Counting the levels of He⁺ beside an antiproton under −0.03125 at R = 12

An electron in ℝ³ has H = −½Δ − 2/r_A + 1/r_B in atomic units, with A and B fixed 12 apart. How many states, not counting spin, lie below E = −0.03125?

Intervals for energies are rounded outwards (lower ends down, upper ends up). The percentage comes from the printed numbers.

The united atom, of charge 1, has n < 4 there, or 1 + 4 + 9 = 14 states. Separate atoms, each shifted by the other charge over R, have 1 + 4 + 9 + 16 = 30 on A under −11/96. The classical phase space holds 38.8. None of this is a proof.

With ξ = (r_A+r_B)/12, η = (r_B−r_A)/12 and axial angular momentum ±m, 2r_Ar_B(H + 0.03125) splits into
X = −∂(ξ²−1)∂ + m²/(ξ²−1) + 2.25(ξ²−1) − 12ξ and Y = −∂(1−η²)∂ + m²/(1−η²) + 2.25(1−η²) − 36η.
Its positive prefactor keeps the number of negative directions, so each pair of eigenvalues with αᵢ + βⱼ < 0 is one level under −0.03125, whose united-atom name has l = j+m and n = i+l+1. On Laguerre and Legendre series X and Y are diagonal plus squares. Dropping all squares gives αᵢ ≥ 3(2i+m+1) − m²/4 − 24 and βⱼ ≥ l(l+1) − 36. Keeping the squares among the first N and L coefficients raises these floors, and setting the other coefficients to zero gives ceilings. That brackets the number of levels at each m:
N | L | m=0 | m=1 | m=2 | m=3 | m≥4 | states | time
0 | 0 | 0–53 | 0–40 | 0–27 | 0–19 | 0–18 | 0–261 | 2 ms
2 | 3 | 4–37 | 3–26 | 2–14 | 1–6 | 0–1 | 16–131 | 10 ms
3 | 5 | 7–24 | 5–15 | 4–7 | 2 | 0 | 29–72 | 20 ms
4 | 7 | 10–18 | 8–11 | 4–5 | 2 | 0 | 38–54 | 20 ms
5 | 9 | 11–16 | 8–10 | 4 | 2 | 0 | 39–48 | 20 ms
6 | 12 | 11–14 | 8–9 | 4 | 2 | 0 | 39–44 | 30 ms
8 | 16 | 11–12 | 8 | 4 | 2 | 0 | 39–40 | 30 ms
12 | 22 | 11 | 8 | 4 | 2 | 0 | 39 | 50 ms

Here are the eigenvalues, each certified to a unit in its last place, and the last β with which each α has a negative sum. All of them grow with m, so the first empty m ends the list.
m = 0: α = −14.8, −9.5, −2.6, 6.9, 18.4, 31.6, …; β = −27.6, −11.0, 4.1, 17.5, …. −14.8 pairs up to 4.1 (1sσ to 3dσ); −9.5 pairs up to 4.1 (2sσ to 4dσ); −2.6 pairs up to −11.0 (3sσ, 4pσ); 6.9 pairs up to −11.0 (4sσ, 5pσ); 18.4 pairs up to −27.6 (5sσ).
m = 1: α = −14.2, −7.2, 1.4, 12.0, 24.4, …; β = −18.7, −2.7, 11.7, 24.3, …. −14.2 pairs up to 11.7 (2pπ to 4fπ); −7.2 pairs up to −2.7 (3pπ, 4dπ); 1.4 pairs up to −2.7 (4pπ, 5dπ); 12.0 pairs up to −18.7 (5pπ).
m = 2: α = −13.2, −4.8, 5.2, 16.8, …; β = −9.2, 6.2, 20.2, …. −13.2 pairs up to 6.2 (3dδ, 4fδ); −4.8 pairs up to −9.2 (4dδ); 5.2 pairs up to −9.2 (5dδ).
m = 3: α = −12.0, −2.3, 8.8, …; β = 1.1, 16.2, …. −12.0 pairs up to 1.1 (4fφ); −2.3 pairs up to 1.1 (5fφ).
m = 4: α = −10.6, …; β = 12.3, …. No sum is negative.
That makes exactly 11 + 2×(8 + 4 + 2) = 39 states.

Compared with the united atom, 15 levels have sunk below −0.03125. The last level in is 5fφ, in [−0.0332, −0.0331], and the first out is 5gγ, in [−0.0289, −0.0288]. Phase space was 0.51% too low.

At R = 24, X's last terms become 9(ξ²−1) − 24ξ, and Y's 9(1−η²) − 72η.
m = 0: α = −22.08, −13.19, −0.29, 15.56, 33.87, 54.35, 76.81, …; β = −59.19, −34.01, −10.55, 11.05, 30.65, …. −22.08 pairs up to 11.05 (1sσ to 4fσ); −13.19 pairs up to 11.05 (2sσ to 5fσ); −0.29 pairs up to −10.55 (3sσ to 5dσ); 15.56 pairs up to −34.01 (4sσ, 5pσ); 33.87 pairs up to −34.01 (5sσ, 6pσ); 54.35 pairs up to −59.19 (6sσ).
m = 1: α = −19.1, −7.7, 6.8, 24.0, 43.4, 65.0, …; β = −46.0, −21.6, 1.0, 21.7, …. −19.1 pairs up to 1.0 (2pπ to 4fπ); −7.7 pairs up to 1.0 (3pπ to 5fπ); 6.8 pairs up to −21.6 (4pπ, 5dπ); 24.0 pairs up to −46.0 (5pπ); 43.4 pairs up to −46.0 (6pπ).
m = 2: α = −15.71, −2.29, 13.78, 32.22, 52.79, …; β = −32.25, −8.65, 13.18, 33.16, …. −15.71 pairs up to 13.18 (3dδ to 5gδ); −2.29 pairs up to −8.65 (4dδ, 5fδ); 13.78 pairs up to −32.25 (5dδ); 32.22 pairs up to −32.25 (6dδ).
m = 3: α = −12.0, 3.1, 20.6, …; β = −18.0, 5.0, 26.2, …. −12.0 pairs up to 5.0 (4fφ, 5gφ); 3.1 pairs up to −18.0 (5fφ).
m = 4: α = −8.1, 8.6, …; β = −3.0, 19.4, …. −8.1 pairs up to −3.0 (5gγ).
m = 5: α = −4.0, …; β = 12.7, …. No sum is negative.
That makes exactly 16 + 2×(10 + 7 + 3 + 1) = 58 states. From R = 12, the list gains 4fσ, 5gγ, 5gφ, 5gδ, 5fδ, 5fπ, 5fσ, 5dσ, 6dδ, 6pπ, 6pσ and 6sσ.